The best order of 5 unequal ions in a linear harmonic trap

5 classical particles move on the x axis: 3 of kind A (charge q = 1, trap energy 0.5x² − 0.5x), 1 of kind B (charge q = 2, trap energy x²) and 1 of kind C (charge q = 3, trap energy 1.5x² − 0.6x). A pair at distance r adds qq′/r. Find the order in the ground state, and enclose its energy E₀.

Bounds, including the cost of other orders, are rounded outwards (lower ones down, upper ones up), and the closest rival's energy down and its slack up. Percentages come from the printed bounds.

In a fixed order each pair energy is convex in x′ − x, so it lies above its tangent at trial positions, a constant force qq′/r². The particles then decouple. With G the net force on one from the others and the linear term, minimizing kx²/2 − Gx, where k = q, gives E ≥ E_trial − Σ (kx − G)²/(2k) for that whole order. Take BCAAA at −1.6, −0.09, 1.05, 1.83, 2.69. For each later particle, a row gives the distance, the pair energy and the force on that particle.
B₁ | 1.51, 3.97351, 2.631 | 2.65, 0.75472, 0.285 | 3.43, 0.58309, 0.17 | 4.29, 0.4662, 0.109
C₂ | 1.14, 2.63158, 2.308 | 1.92, 1.5625, 0.814 | 2.78, 1.07914, 0.388
A₃ | 0.78, 1.28205, 1.644 | 1.64, 0.60976, 0.372
A₄ | 0.86, 1.16279, 1.352
particle | G | kx | slack
B₁ | −3.195 | −3.2 | 6.3×10⁻⁶
C₂ | −0.279 | −0.27 | 1.4×10⁻⁵
A₃ | 1.077 | 1.05 | 0.00036
A₄ | 1.776 | 1.83 | 0.0015
A₅ | 2.721 | 2.69 | 0.00048
The rows' pair energies sum to 5.77752 + 5.27322 + 1.89181 + 1.16279, and the trap adds 5.68490. The minimum for BCAAA is therefore in [19.7878, 19.7903].

trial for BCAAA | lower | upper | gap/E₀
equal spacing 1.1 from −1.4, matched to the equilibrium | 15.1 | 20.8 | 29%
equilibrium rounded to 0.1 | 19.44 | 19.82 | 1.9%
equilibrium rounded to 0.01 | 19.7878 | 19.7903 | 0.013%
equilibrium rounded to 0.001 | 19.7900370 | 19.7900438 | 3.4×10⁻⁵%

The closest rival, BACAA, taken at −1.6, −0.6, 0.5, 1.7, 2.6, has the unbalanced forces −0.458, 0.334, 0.176, 0.021, 0.026, so it can't go below its energy less its slack, 20.243 − 0.114 = 20.129. Certifying all 20 orders at their equilibria, in interval arithmetic, took 0.01 s. The table has the lowest 14 and the highest two.
rank | order | spacings | E, at least
1 | BCAAA | 1.51, 1.14, 0.77, 0.87 | 19.7900425
2 | BACAA | 1.08, 1.10, 1.20, 0.90 | 20.225
3 | ABCAA | 1.05, 1.39, 1.21, 0.90 | 20.724
4 | CBAAA | 1.35, 0.97, 0.76, 0.86 | 20.732
5 | BAACA | 1.05, 0.73, 1.04, 1.36 | 20.95
6 | CABAA | 1.13, 0.88, 1.01, 0.88 | 21.34
7 | ABACA | 1.04, 0.98, 1.07, 1.37 | 21.40
8 | ACBAA | 1.25, 1.31, 1.03, 0.89 | 21.40
9 | AABCA | 0.83, 0.91, 1.34, 1.38 | 21.97
10 | BAAAC | 1.03, 0.71, 0.69, 1.05 | 22.03
11 | CAABA | 1.12, 0.69, 0.86, 1.16 | 22.11
12 | ACABA | 1.25, 1.09, 0.90, 1.17 | 22.14
13 | ABAAC | 1.03, 0.95, 0.70, 1.06 | 22.45
14 | AACBA | 0.85, 1.08, 1.31, 1.20 | 22.47
19 | AAABC | 0.82, 0.71, 0.84, 1.35 | 23.62
20 | AAACB | 0.82, 0.72, 1.01, 1.37 | 23.94
The first equilibrium's energy is at most 19.7900426. So 19.7900425 ≤ E₀ ≤ 19.7900426, and the ground state is BCAAA. Any other order costs at least 0.43 more, about 2.2% of E₀.